Closed-form bounds for circumcoronene in the Hubbard model

The molecule is C₅₄H₁₈, with the SMILES c1cc2cc3ccc4cc5ccc6cc7ccc8cc9ccc%10cc%11ccc%12cc1c1c2c2c3c4c3c5c6c4c7c8c5c9c%10c6c%11c%12c1c1c2c3c4c5c61. Its 54 carbons, numbered in that order, have one π orbital each, and the 72 bonds are 1–2–…–54, 1–30, 3–32, 5–34, 8–35, 10–37, 13–38, 15–40, 18–41, 20–43, 23–44, 25–46, 28–47, 31–48, 33–50, 36–51, 39–52, 42–53, 45–54 and 49–54. The Hamiltonian is H = −t Σ hᵢⱼ + U Σ nᵢ↑nᵢ↓, where hᵢⱼ = Σσ (c†ᵢσ cⱼσ + h.c.) hops along a bond. Here t = 1 and U = 2.4, so energies are in units of t.

We bracket E₀, the lowest energy of this finite lattice model with 54 π electrons, from the bond graph and its spectrum. Working figures are rounded, while bounds come from interval arithmetic.

Bounds are rounded outwards (lower ones down, upper ones up), and working figures to the nearest. Gaps and percentages come from the printed bounds.

The graph is bipartite, with the 27 atoms 1, 3, 5, 7, 9, 11, 13, 15, 17, 19, 21, 23, 25, 27, 29, 31, 33, 35, 37, 39, 41, 43, 45, 47, 49, 51 and 53 on one sublattice and 27 on the other, so by Lieb's theorem the ground state has spin 0. Its adjacency matrix A has no zero eigenvalues, and the eigenvalues are ±x, with x = 2.8401, 2.6037 (twice), 2.3095 (twice), 2.2155, 2, 1.9406, 1.8053 (twice), 1.6057 (twice), 1.3915 (twice), 1.3526, 1.2375 (twice), 1.0464, 1 (four times), 0.6818 (twice), 0.5786 and 0.3420 (twice). Dropping the repulsion gives E₀ ≥ −2Σx ≥ −79.856.

At half filling the repulsion equals 1.2Σ(nᵢ − 1)². Give each atom all of its repulsion and half of each hop. Its d neighbours act as one orbital with hopping √d/2, so that star's lowest energy is 0.6 − √(0.36 + d). With 18 of degree 2 and 36 of degree 3, E₀ ≥ −18×0.9363 − 36×1.2331 = −61.2450.

Langer and Mattis's bound splits H − 32.4 by spin, into two copies of Tσ + 0.6Σsᵢ(nᵢσ − ½), where Tσ is one spin's hopping and sᵢ = 2nᵢ,−σ − 1 = ±1 is conserved. With s the diagonal matrix of those signs, each is at least −½tr√(A² + 0.36 − 0.6(As + sA)). Changing sign on one sublattice reverses only the last term, so by concavity it can be dropped:
E₀ ≥ 32.4 − tr√(A² + 0.36) ≈ 32.4 − 2(2.9028 + 2×2.6719 + 2×2.3862 + 2.2953 + 2.0881 + 2.0312 + 2×1.9024 + 2×1.7141 + 2×1.5153 + 1.4797 + 2×1.3753 + 1.2062 + 4×1.1662 + 2×0.9082 + 0.8335 + 2×0.6906) = −55.2592, and the certified bound is E₀ ≥ −55.260.

Counting closed walks avoids the eigenvalues. From tr A² = 144, Jensen's inequality gives E₀ ≥ 32.4 − 54√(8/3 + 0.36) ≥ −61.546. The graph has 72 bonds, 126 two-bond paths, 222 three-bond paths, 36 three-armed stars and 19 6-cycles, so tr A⁴ = 2×72 + 4×126 = 648 and tr A⁶ = 2×72 + 12×126 + 6×222 + 12×36 + 12×19 = 3648. The Gauss rule with these moments of y = x² has nodes at the roots of 33y² − 240y + 244, 1.2220 and 6.0507, with weights 37.8441 and 16.1559. It can only overestimate √(y + 0.36), whose fourth derivative is negative, so E₀ ≥ −56.106, which recovers 87% of the 6.286 that Jensen lost.

For upper bounds, let the two spins fill the negative levels of −A with opposite staggered potentials ±Δ. At Δ = 0.3, with ω = √(x² + Δ²), each eigenvalue ±x contributes −x²/ω to the hopping energy and Δ/ω to the total staggered moment.

x | eigenvalues | ω | x²/ω | Δ/ω
2.8401 | 2 | 2.8559 | 2.8244 | 0.1050
2.6037 | 4 | 2.6209 | 2.5866 | 0.1145
2.3095 | 4 | 2.3289 | 2.2903 | 0.1288
2.2155 | 2 | 2.2357 | 2.1955 | 0.1342
2.0000 | 2 | 2.0224 | 1.9778 | 0.1483
1.9406 | 2 | 1.9637 | 1.9178 | 0.1528
1.8053 | 4 | 1.8301 | 1.7808 | 0.1639
1.6057 | 4 | 1.6335 | 1.5784 | 0.1837
1.3915 | 4 | 1.4235 | 1.3602 | 0.2107
1.3526 | 2 | 1.3855 | 1.3205 | 0.2165
1.2375 | 4 | 1.2733 | 1.2027 | 0.2356
1.0464 | 2 | 1.0886 | 1.0058 | 0.2756
1.0000 | 8 | 1.0440 | 0.9579 | 0.2874
0.6818 | 4 | 0.7449 | 0.6240 | 0.4027
0.5786 | 2 | 0.6517 | 0.5137 | 0.4603
0.3420 | 4 | 0.4549 | 0.2571 | 0.6595

The hopping energy is −77.8946, and the moment per atom is m = 0.25337. Each atom's double occupancy is (1 − mᵢ²)/4, and uneven moments only lower the total, so this spin-density wave's repulsion is at most 32.4(1 − m²) ≈ 30.3200, and E₀ ≤ −47.574. A self-consistent unrestricted determinant reaches −47.677, with |n↑ − n↓| = 0.43 (4, 9, 14, 19, 24, 29), 0.37 (1, 2, 6, 7, 11, 12, 16, 17, 21, 22, 26, 27), 0.25 (3, 5, 8, 10, 13, 15, 18, 20, 23, 25, 28, 30), 0.23 (31, 32, 34, 35, 37, 38, 40, 41, 43, 44, 46, 47), 0.22 (33, 36, 39, 42, 45, 48) and 0.21 (49, 50, 51, 52, 53, 54) on the atoms in brackets.

The free determinant Φ can also be mixed with Σ(nᵢ↑ − ½)(nᵢ↓ − ½)Φ. Φ's bond orders pᵢⱼ = (sign A)ᵢⱼ are 0.772 (1–2), 0.505 (1–30), 0.605 (3–4), 0.510 (3–32), 0.530 (31–32), 0.535 (31–48), 0.510 (33–50) and 0.533 (49–50) up to symmetry. Before rounding, they have Σp⁴ = 7.8219 over all pairs and Σp³ = 12.9929 over bonds. By Wick's theorem the new state has norm² v = (54 + 2×7.8219)/16 = 4.3527, and lies (79.8556 + 2×12.9929)/(4v) = 6.0791 above Φ. This two-state mixture has about −47.4556 + 3.03955 − √(3.03955² + 5.76v), and gives E₀ ≤ −50.273.

With the two-state mixture, −55.260 ≤ E₀ ≤ −50.273, a gap of 9.9% of that state's binding energy from separate atoms. The ground state is also a trial state at any other U′, with energy E₀ + (U′ − 2.4)D, where D = Σ⟨nᵢ↑nᵢ↓⟩. Langer and Mattis's bound is −73.494 at U′ = 0.5 and −37.879 at U′ = 5.5, so (−37.879 + 50.273)/3.1 ≤ D ≤ (−50.273 + 73.494)/1.9. The mean double occupancy D/54 therefore lies between 0.074 and 0.227.